Be³⁺ in a spherical cavity with a Neumann wall: Temple and Lehmann bounds

In atomic units, H = −½∇² − 4/r acts in the 3D continuum region r < 0.25, with ∂ψ/∂r = 0 at r = 0.25. Enclose E, the lowest level with ℓ = 1. Levels are counted within that sector.

Bounds, including intermediate ones, are rounded outwards (lower ones down, upper ones up). Gaps come from the printed numbers.

If E < ρ ≤ E₂, the second level, then (H − E)(H − ρ) ≥ 0. That gives Temple's E ≥ ⟨H⟩ − variance/(ρ − ⟨H⟩) whenever ⟨H⟩ < ρ. A polynomial with one node whose local energy Hψ/ψ is proved to exceed 247 shows that E₂ does too. Take ρ = 247.

Put r = 0.25x and write the radial function as r f(x). On 0 < x < 1,
  Hf = [−8x f″ − 32f′ − 16f]/x.
The measure is x⁴ dx, and f needs f′(1) = −f(1). The first three basis functions are
  f₁ = 2 − x,  Hf₁ = 16
  f₂ = 3x − 2x²,  Hf₂ = −96/x + 112 + 32x
  f₃ = 4x² − 3x³,  Hf₃ = −320 + 368x + 48x²
i, j | ⟨fᵢ, fⱼ⟩ | ⟨fᵢ, Hfⱼ⟩ | ⟨Hfᵢ, Hfⱼ⟩
1, 1 | 29/105 | 56/15 | 256/5
1, 2 | 1/4 | 24/7 | 896/15
2, 2 | 29/126 | 144/35 | 6656/21
1, 3 | 19/84 | 22/7 | 1408/21
2, 3 | 19/90 | 94/21 | 50752/105
3, 3 | 97/495 | 568/105 | 17984/21

Alone, f₁ has ⟨H⟩ = 392/29 ≈ 13.5172 and variance 2.663. Subtracting 2.663/233.5 ≈ 0.0114 gives E ≥ 13.5058.
The 2×2 secular equation 565ε² − 148864ε + 1907712 = 0 has roots 13.508 and 249.97 (rounded up), so E ≤ 13.508. Lehmann's vector, which maximizes the Temple bound, is near
  f = 18f₁ − f₂ = 36 − 21x + 2x²,
  Hf = 96/x + 176 − 32x,
with ⟨H⟩ = 686880/50851 ≈ 13.507699 and variance 0.3481. Subtracting 0.3481/233.5 ≈ 0.001491 gives E ≥ 13.50620.
The 3×3 secular equation ε³ − 922.547ε² + 177024ε − 2.22524e6 ≈ 0 has roots 13.508, 249.97 and 659.08 (rounded up), so E ≤ 13.508. Lehmann's vector is near
  f = 34f₁ − f₃ = 68 − 34x − 4x² + 3x³,
  Hf = 864 − 368x − 48x²,
with ⟨H⟩ ≈ 13.50722613 and variance 0.014392. Subtracting 0.014392/233.49 ≈ 0.00006164 gives E ≥ 13.5071644.

The gap is given relative to Δ = E₂ − E ≈ 234:
functions | Ritz upper | Temple with Ritz's vector | Lehmann lower | gap/Δ | seconds
1 | 13.518 | 13.505 | 13.505 | 5.6e-5 | 0.001
2 | 13.5077 | 13.5062 | 13.5062 | 6.4e-6 | 0.002
3 | 13.5071658 | 13.5071610 | 13.5071646 | 5.1e-9 | 0.003

The sector's lowest level of H + g/r is concave in g, with slope ⟨1/r⟩. Local-energy bounds put it above 18.826 at g = 1, above 8.166 at g = −1 and below 13.508 at g = 0. The two chords give 5.318 ≤ ⟨1/r⟩ ≤ 5.342.